Is there a gap in a qutrit chain with the moves 01 ↔ 10 and 12 ↔ 21?

Each site of an infinite chain has the states |0⟩, |1⟩, |2⟩, and H = Σhᵢ, where hᵢ acts on 2 consecutive sites as P₁ + P₂ + P₃, with orthogonal projectors on
P₁: |01⟩ − |10⟩
P₂: 2|12⟩ − 3|21⟩
P₃: |11⟩
Bound Δ, the infimum of the positive spectrum over all finite defects and domain walls between zero-energy states.

All bounds are rounded outwards (lower ones down, upper ones up).

The moves conserve the counts N(1) and N(2). Up to period 3, the repeating patterns on which no term acts are 0, 2, 02, 002 and 022.

On 3 sites, h₁+h₂ splits the strings on which it acts into connected classes:
001 010 100: [[1,−1,0], [−1,2,−1], [0,−1,1]]/2, eigenvalues 0, 1/2, 3/2
011 101 110: [[3,−1,0], [−1,2,−1], [0,−1,3]]/2, eigenvalues 1/2, 3/2, 2
012 021 102: [[21,−12,−13], [−12,18,0], [−13,0,13]]/26, characteristic polynomial x(13x² − 26x + 11), eigenvalues 0, (13 − √26)/13, (13 + √26)/13
111: 2
112 121 211: [[17,−6,0], [−6,13,−6], [0,−6,22]]/13, eigenvalues 7/13, 19/13, 2
120 201 210: [[8,0,−12], [0,13,−13], [−12,−13,31]]/26, characteristic polynomial x(26x² − 52x + 17), eigenvalues 0, (26 − 3√26)/26, (26 + 3√26)/26
122 212 221: [[4,−6,0], [−6,13,−6], [0,−6,9]]/13, eigenvalues 0, 7/13, 19/13

On 4 sites, h₁+h₂+h₃ has these lowest classes:
1120 1201 1210 2011 2101 2110: [[34,0,−12,0,0,0], [0,21,−13,0,−12,0], [−12,−13,39,0,0,−12], [0,0,0,39,−13,0], [0,−12,0,−13,44,−13], [0,0,−12,0,−13,57]]/26, eigenvalues 0.273, 1, 1.21, 1.73, …
1200 2001 2010 2100: [[8,0,0,−12], [0,13,−13,0], [0,−13,26,−13], [−12,0,−13,31]]/26, characteristic polynomial x(x − 1)(52x² − 104x + 21), eigenvalues 0, (26 − √403)/26, 1, (26 + √403)/26
1220 2120 2201 2210: [[8,−12,0,0], [−12,26,0,−12], [0,0,13,−13], [0,−12,−13,31]]/26, characteristic polynomial x(x − 1)(338x² − 676x + 149), eigenvalues 0, (26 − 3√42)/26, 1, (26 + 3√42)/26

Lower bounds. Let εₘ be the least nonzero level of m consecutive terms with open ends. Terms more than 1 apart commute, so their products are ≥ 0, and ‖h‖ ≤ 1. Squaring the block and adding its translates, as Knabe did, then gives Δ ≥ (mεₘ − 1)/(m − 1), which no length below makes positive. A semidefinite program also looks for a γ for which H² − γH splits into positive m-term pieces and positive distant products, so Δ ≥ γ.
m | largest matrix | εₘ ≥ | in the class of | unknowns in the program | γ | seconds
2 | 3 | 0.4116 | 120 | 3 | fails (≈ −0.00076) | 0.01
3 | 6 | 0.2278 | 1200 | 25 | none | 0.03
4 | 10 | 0.1415 | 12200 | 153 | none | 0.06
5 | 20 | 0.0915 | 122000 | – | not run | 0.04
6 | 35 | 0.0648 | 1220000 | – | not run | 0.2
7 | 70 | 0.0487 | 12200000 | – | not run | 0.3

Upper bounds. H maps a finite defect in such patterns only to other shapes and positions of it, and any positive level among these is at least Δ (z is the Bloch phase per step, tried at ±1). A search of hundreds of defects for low levels gave these examples:
- …222 1 222… only hops, in steps of 1. On it 13H = 13 − 6z − 6z⁻¹. At z = 1 this is 1/13.
- …0202 1 0202… and …2020 1 2020… form a closed class, which travels in steps of 2. On it 26H = [[31,−12−13z⁻¹], [−12−13z,21]]. At z = 1 the lowest level is (26 − 5√26)/26 ≤ 0.01942.
- …000 1 000… only hops, in steps of 1. On it 2H = 2 − z − z⁻¹. Its rank is 0 at z = 1 but 1 at z = −1. So a band rises continuously from zero, as about 0.50 times the squared change in wave number.

Hence Δ = 0, and no block of any length could give a positive bound.